Error bounds on the occupation of 3π in cyanate

Cyanate, NCO⁻, is linear, in the order N–C–O along z. It has N–C = 1.19 Å and C–O = 1.23 Å. Ĥ is the Coulomb Hamiltonian of 10 electrons (12 more are frozen) in 8 orbitals: 1π⁴ 7σ² 2π⁴ of Hartree–Fock (RHF) in aug-cc-pVDZ, and the span of their 3 most occupied MP2 natural virtuals. Its rounded integrals define a finite-basis problem, not the continuum one. Energies are in mEh, with totals counted from E(RHF) = −167.236 Eh. The Fock levels are 1π −358 (54% on O), 7σ −314 (88% on N), 2π −159 (57% on N), 3π 634 (53% on C) and 8σ 1061. Percentages are uncertified weights of orbitals on atoms and, below, of vectors in excitations i → a of the RHF determinant (only the largest are listed).

ψ is the lowest of 326 ¹A₁ states (in C₂v), and A is the occupation of 3π, the number of electrons in that shell. Operators are projected on these states. Enclose ⟨A⟩ in ψ from the means E, a and standard deviations σ, Δ of Ĥ, A in trial states φ: configuration interaction truncated by excitation rank. A sharp floor under the second level may be used. Bounds are rounded outwards. Widths are taken from the printed bounds; other table entries, intermediate steps and diagnostics use unrounded values.

As an exception, ratios quoted in the text come from the printed numbers. Bounds on sin θ are rounded up, and the worst-case cos θ down.

The one-electron matrix of A has the rounded eigenvalues 0 (×6), 1 (×2). Filling the unrounded ones from either end with 5 pairs gives A₋ = 0 ≤ A ≤ A₊ = 4. The determinant is an eigenstate of A, with Δ = 0, and its σ² = 424² is 38% 2π² → 3π², 28% 7σ 2π → 3π 8σ and 16% 1π² → 3π². The second ¹A₁ level (95% 2π → 3π), rounded down, is β = 323. A verified Cholesky factorization of Ĥ − β plus a rank-one term proves that only ψ lies below it (this step needs the whole matrix, and is not timed below).

Write ψ = φ cos θ + χ sin θ, with χ ⊥ φ. Any admixture of levels above β adds to the spread of φ's energy, so (Temple, Eckart) tan θ ≤ σ/(β − E), which for CISD is 142.7/(323 + 91.4): at worst, sin θ = 0.326 and cos θ = 0.9453. If B ⪰ 0 has mean b in φ, Cauchy–Schwarz gives ⟨B⟩ ≥ ⟨ψ|B|φ⟩²/b ≥ (b cos θ − Δ sin θ)²/b for a positive bracket (Weinhold). Here a = 0.081 and Δ = 0.3806. For B = A the bracket is 0.081×0.9453 − 0.3806×0.326 = −0.048, which adds nothing to A₋. For B = 4 − A the bracket is 3.919×0.9453 − 0.3806×0.326 = 3.581, so ⟨A⟩ ≤ 4 − 3.581²/3.919 ≈ 0.73.

The same steps for each trial state, with the milliseconds taken to find it, give:
φ | dimension | ms | E | σ | a | Δ | sin θ ≤ | lower | upper
RHF | 1 | <0.1 | 0.0 | 424 | 0.000 | 0 | 0.796 | A₋ | 2.54
CISD | 43 | 0.4 | −91.4 | 143 | 0.081 | 0.381 | 0.326 | A₋ | 0.73
CISDT | 127 | 1 | −94.1 | 114 | 0.090 | 0.405 | 0.264 | A₋ | 0.57
CISDTQ | 249 | 3 | −98.1 | 25.6 | 0.100 | 0.432 | 0.0607 | 0.05 | 0.17
CISDTQ5 | 308 | 5 | −98.2 | 12.1 | 0.100 | 0.434 | 0.0288 | 0.077 | 0.129

The width at CISDTQ5 is 51% of 0.101, the distance from RHF's 0 to the uncertified true 0.101.

Diagonalization (uncertified) gives E₀ = −98.24 and ⟨A⟩ = 0.1006, and locates the slack. For some of the trial states, the table compares the bound on sin θ that an exact E₀ would allow with the true value, and then shows what the error χ is made of and how much it changes ⟨A⟩:
φ | E − E₀ | Eckart's √((E − E₀)/(β − E₀)) | true sin θ | χ | cosine of χ and (A − a)φ | linear term, sin 2θ ⟨χ, Aφ⟩ | ⟨A⟩ − a
CISD | 6.9 | 0.13 | 0.053 | 47% quadruples | 0.30 | 0.012 | 0.020
CISDT | 4.2 | 0.100 | 0.039 | 90% quadruples | 0.22 | 0.0068 | 0.011
CISDTQ | 0.16 | 0.020 | 0.0066 | 76% 5-fold excitations | 0.097 | 0.00055 | 0.00071
CISDTQ5 | 0.035 | 0.0091 | 0.0029 | 98% 6-fold excitations | 0.046 | 0.00012 | 0.00015

At CISDT, the bound on sin θ is 6.8 times the truth: it allows for an error only 421 above E₀, while the root-mean-square excitation is 2940. For CISDT, (A − a)φ is 89% doubles and χ mainly quadruples, and taking the two as parallel overstates the linear term 4.5-fold.

With CISDTQ5's sin θ ≤ 0.0288, other observables are bounded too:
observable | range | RHF | a | Δ | lower | upper
dipole moment μ_z, Σqz over all charges q, about the centre of nuclear charge (in D) | [−17.5, 40.7] | 1.51 | 1.56 | 5.29 | 1.24 | 1.90
electric field gradient at N, Σq(3z² − r²)/r⁵ over all other charges q, about that nucleus (in a.u.) | [−8.3, 5.6] | −0.22 | −0.21 | 2.87 | −0.38 | −0.04

Varying C–O, with new orbitals, CISDTQ5 gives:
C–O | β − E | σ | sin θ ≤ | range | a | Δ | lower | upper
1.10 Å | 446 | 11.6 | 0.0260 | [0, 4] | 0.093 | 0.417 | 0.072 | 0.118
1.23 Å | 421 | 12.1 | 0.0288 | [0, 4] | 0.100 | 0.434 | 0.077 | 0.129
1.40 Å | 407 | 11.1 | 0.0273 | [0, 4] | 0.102 | 0.437 | 0.079 | 0.129
1.70 Å | 371 | 8.86 | 0.0239 | [0, 4] | 0.123 | 0.459 | 0.102 | 0.148
2.00 Å | 315 | 13.2 | 0.0419 | [0, 4] | 0.125 | 0.476 | 0.088 | 0.172